The anatomy of a DQG certificate for calicene (C₈H₆), (8e, 8o)

The model geometry is planar C2v, with these bond lengths in Å: C1–C2, C4–C5 1.35; C1–C5 1.44; C2–C3, C3–C4 1.45; C3–C6 1.33; C6–C7, C6–C8 1.44; C7–C8 1.33; C1–H1, C5–H4 1.08; C2–H2, C4–H3 1.07; C7–H5, C8–H6 1.06. Angles: C2–C3–C6 127°, H2–C2–C3 124°, H5–C7–C6 149°, H1–C1–C2 127°. H is the Coulomb Hamiltonian of 8 electrons in the 8 natural orbitals of a ¹A₁ CASSCF/6-31G solution, with 23 inner orbitals (13 a₁, 1 a₂, 1 b₁, 8 b₂) kept full. This finite model is defined by its integrals in double precision, and its lower bounds say nothing about the continuum.

Orbitals (C2v labels; main atomic weights):
1 (a₁): σ(C6–C7, C6–C8); C7/C8 2p 56%, C6 2p 22%
2 (b₂): σ(C6–C7, C6–C8); C6 2p 52%, C7/C8 2p 35%
3 (b₁): π(C3–C6); C6 2p 46%, C3 2p 36%
4 (b₁): π(C7–C8); C7/C8 2p 79%, C3 2p 15%
5 (a₂): π*(C7–C8); C7/C8 2p 100%
6 (b₁): π*(C3–C6); C6 2p 54%, C3 2p 27%
7 (b₂): σ*(C6–C7, C6–C8); C6 2p 44%, C7/C8 2p 42%
8 (a₁): σ*(C6–C7, C6–C8); C6 2s 35%, C7/C8 2p 24%, C7/C8 2s 19%

The determinant Φ with occupations |22220000⟩ lies at −306.1582 hartree. E is H's lowest singlet eigenvalue, in millihartree (mEh) from there, and −E will be called the correlation energy. Which spin and symmetry blocks of the D, Q and G conditions carry the lower bound, and which squares hold its slack?

Energy bounds are rounded outwards (lower ones down, upper ones up). The gaps and percentages that follow come from the printed numbers, except the channels' shares in Φ and Ψ, which are rounded to add up to 100%.

⟨H⟩ is linear in the one- and two-electron density matrices (the moments), so its minimum under conditions that every state obeys is a lower bound, here certified in interval arithmetic. The minimizing moments are called the optimum. With annihilators a, occupations n = a†a and their total N, ⟨B†B⟩ ≥ 0 for any linear combination B of monomials aa (D), a†a† (Q) or a†a (G). For aaa (T1) or a†aa (T2), the three-electron terms cancel in ⟨B†B + BB†⟩ ≥ 0. T2′ is ⟨B†B + CC†⟩ ≥ 0, where C is of type a†aa and B adds single annihilators to it. The moments are spin-invariant, and obey the sum rules ⟨X(N − 8)⟩ = ⟨XS_z⟩ = 0 for X = 1 or a†a. So the 8 electrons form 10 singlet and 18 triplet pairs, as do the 8 holes. The singlet operators are P(p,q) = (a_p↑a_q↓ + a_q↑a_p↓)/√2, P(p,p) = a_p↑a_p↓ and C(p,q) = (a†_p↑a_q↑ + a†_p↓a_q↓)/√2, and the triplets are represented by R(p,q) = a_p↑a_q↑ and M(p,q) = a†_p↑a_q↓. Each condition thus splits into a singlet and a triplet channel, which are matrices with a row for each operator.

Full CI (468 ¹A₁ functions) gives a state Ψ with the leading weights |22220000⟩ 0.908, |22202000⟩ 0.026, |22020200⟩ 0.016, |11220011⟩ 0.0072, |20220020⟩ 0.0062, |22110200⟩ 0.0055 and occupations 1.977, 1.966, 1.949, 1.918, 0.073, 0.061, 0.031, 0.024. Ψ proves E ≤ −106.553 and is numerically exact, so a lower bound's gap to that is its own slack. DQG gives E ≥ −125.55 in 0.2 s, a gap of 18.997 mEh, or 18% of the correlation energy.

The multipliers found write H − L = Σ w B†B, with L the bound and w ≥ 0 in mEh, up to the sum rules and the spin average. So in Φ the squares add up to −L = 125.55 mEh. These are the largest, with the leading terms of each normalized B (all such details are uncertified).
block | terms of B that annihilate Φ | its other terms | w | ⟨B†B⟩ in Φ | product
G singlet A₁ | 0.64 C(1,8) + 0.61 C(2,7) + 0.23 C(5,5) + … | 0.16 C(4,4) − 0.13 C(3,3) + 0.12 C(7,2) + 0.10 C(8,1) − 0.09 C(6,3) + … | 1133 | 0.036 | 40.8
G singlet B₂ | 0.46 C(1,7) + 0.45 C(2,8) + 0.38 C(4,5) + … | 0.14 C(5,4) + 0.05 C(7,1) + 0.05 C(8,2) − 0.04 C(5,3) | 1064 | 0.025 | 26.6
G triplet A₁ | 0.69 M(1,8) + 0.61 M(2,7) − 0.19 M(5,5) + … | −0.09 M(7,2) − 0.08 M(8,1) + 0.06 M(6,3) | 551 | 0.018 | 9.92
D singlet A₁ | 0.91 P(6,6) + 0.23 P(8,8) − 0.16 P(4,6) + … | 0.14 P(3,3) + 0.09 P(4,4) + 0.06 P(3,4) + 0.05 P(1,1) + 0.03 P(2,2) | 278 | 0.034 | 9.45
That is 69% of the sum.

In Ψ they add up to the gap, and the bound would be exact if every B annihilated Ψ. These are the largest there.
block | terms of B that annihilate Φ | its other terms | w | ⟨B†B⟩ in Ψ | product
G singlet A₁ | 0.64 C(1,8) + 0.61 C(2,7) + 0.23 C(5,5) + … | 0.16 C(4,4) − 0.13 C(3,3) + 0.12 C(7,2) + 0.10 C(8,1) − 0.09 C(6,3) + … | 1133 | 0.0017 | 1.93
G singlet B₁ | 0.61 C(6,8) − 0.43 C(1,6) + 0.41 C(3,8) + … | 0.04 C(5,2) − 0.03 C(6,1) + 0.03 C(8,3) + … | 227 | 0.0064 | 1.45
G singlet B₁ | 0.49 C(1,3) + 0.37 C(6,8) − 0.37 C(3,1) + … | −0.03 C(5,2) − 0.01 C(8,3) + … | 154 | 0.0067 | 1.03
G triplet A₁ | 0.78 M(6,6) − 0.34 M(3,6) − 0.23 M(4,4) + … | 0.05 M(6,3) + 0.05 M(6,4) + 0.02 M(7,2) | 225 | 0.0045 | 1.01
That is 29% of the sum.

Each channel's share of those two sums, over all its squares before rounding, and the bound without it:
channel | rows | in Φ | in Ψ | E ≥ without it | factor on the gap
D singlet | 36 | 11% | 6% | −129.2 | ×1.19
D triplet | 28 | < 1% | 6% | −126.10 | ×1.03
Q singlet | 36 | 9% | 5% | −129.1 | ×1.19
Q triplet | 28 | < 1% | 5% | −125.85 | ×1.02
G singlet | 64 | 63% | 60% | −588 | ×25.3
G triplet | 64 | 17% | 18% | −138.7 | ×1.69

Without the G singlet, the optimum violates G, for example on orbitals 2 [σ(C6–C7, C6–C8)], 5 [π*(C7–C8)] and 7 [σ*(C6–C7, C6–C8)]. Take B₁ = a†₇↓a₂↓, B₂ = n₅↑ and B₃ = a†₂↑a₇↑.
rounded mean of | Ψ | optimum
B₁†B₁ = n₂↓(1−n₇↓) = n₂↓ − n₂↓n₇↓ | 0.979 | 0.854
B₂†B₂ = n₅↑ | 0.037 | 0.406
B₃†B₃ = (1−n₂↑)n₇↑ = n₇↑ − n₂↑n₇↑ | 0.012 | 0.144
B₁†B₂ = n₅↑a†₂↓a₇↓ | −0.001 | −0.170
B₁†B₃ = a†₂↓a₇↓a†₂↑a₇↑ = a†₂↑a†₂↓a₇↓a₇↑ | −0.081 | −0.342
B₂†B₃ = n₅↑a†₂↑a₇↑ | −0.001 | −0.172
For B = B₁ + B₂ + 2B₃, the last column gives ⟨B†B⟩ = 0.854 + 0.406 + 4×0.144 − 2×0.170 − 4×0.342 − 4×0.172 = −0.560, against 0.734 in Ψ.

Without the G triplet, the optimum violates G, for example on orbital 6 [π*(C3–C6)]. For B = a†₆↑a₆↓, B†B = (1−n₆↑)n₆↓ = n₆↓ − n₆↑n₆↓ has the mean 0.004 in Ψ, but −0.005 in that optimum.

Without the D singlet, the optimum violates D, for example on orbitals 4 [π(C7–C8)], 5 [π*(C7–C8)] and 7 [σ*(C6–C7, C6–C8)]. Take B₁ = a₄↓a₄↑, B₂ = a₅↓a₅↑ and B₃ = a₇↓a₇↑.
rounded mean of | Ψ | optimum
B₁†B₁ = n₄↑n₄↓ | 0.949 | 0.947
B₂†B₂ = n₅↑n₅↓ | 0.032 | 0.036
B₃†B₃ = n₇↑n₇↓ | 0.007 | 0.005
B₁†B₂ = a†₄↑a†₄↓a₅↓a₅↑ | −0.162 | −0.171
B₁†B₃ = a†₄↑a†₄↓a₇↓a₇↑ | −0.004 | −0.008
B₂†B₃ = a†₅↑a†₅↓a₇↓a₇↑ | 0.002 | −0.018
For B = B₁ + 4B₂ + 4B₃, the last column gives ⟨B†B⟩ = 0.947 + 16×0.036 + 16×0.005 − 8×0.171 − 8×0.008 − 32×0.018 = −0.405, against 0.309 in Ψ.

Without the Q singlet, the optimum violates Q, for example on orbitals 2 [σ(C6–C7, C6–C8)], 4 [π(C7–C8)] and 5 [π*(C7–C8)]. Take B₁ = a†₅↑a†₅↓, B₂ = a†₄↑a†₄↓ and B₃ = a†₂↑a†₂↓.
rounded mean of | Ψ | optimum
B₁†B₁ = (1−n₅↑)(1−n₅↓) = 1 − n₅↑ − n₅↓ + n₅↑n₅↓ | 0.959 | 0.950
B₂†B₂ = (1−n₄↑)(1−n₄↓) = 1 − n₄↑ − n₄↓ + n₄↑n₄↓ | 0.031 | 0.040
B₃†B₃ = (1−n₂↑)(1−n₂↓) = 1 − n₂↑ − n₂↓ + n₂↑n₂↓ | 0.008 | 0.009
B₁†B₂ = a₅↓a₅↑a†₄↑a†₄↓ = a†₄↑a†₄↓a₅↓a₅↑ | −0.162 | −0.171
B₁†B₃ = a₅↓a₅↑a†₂↑a†₂↓ = a†₂↑a†₂↓a₅↓a₅↑ | −0.017 | −0.058
B₂†B₃ = a₄↓a₄↑a†₂↑a†₂↓ = a†₂↑a†₂↓a₄↓a₄↑ | 0.004 | −0.005
For B = B₁ + 4B₂ + 4B₃, the last column gives ⟨B†B⟩ = 0.950 + 16×0.040 + 16×0.009 − 8×0.171 − 8×0.058 − 32×0.005 = −0.258, against 0.279 in Ψ.

Dropping a single symmetry block of G gives these lower bounds, and factors on the gap.
symmetry | rows | singlet | triplet
A₁ | 18 | −585 (×25.2) | −135.3 (×1.51)
A₂ | 16 | −128.2 (×1.14) | −125.76 (×1.01)
B₁ | 16 | −131.9 (×1.33) | −125.56 (×1.00)
B₂ | 14 | −242.5 (×7.16) | −130.1 (×1.24)

Adding three-index channels to DQG, one at a time:
added | rows | E ≥ | gap closed | seconds
T1 doublet | 168 | −113.12 | 65% | 0.4
T1 quartet | 56 | −122.54 | 16% | 0.2
T2′ doublet | 520 | −107.196 | 97% | 1.4
T2′ quartet | 224 | −113.64 | 63% | 0.5
all four | 968 | −107.194 | 97% | 3.4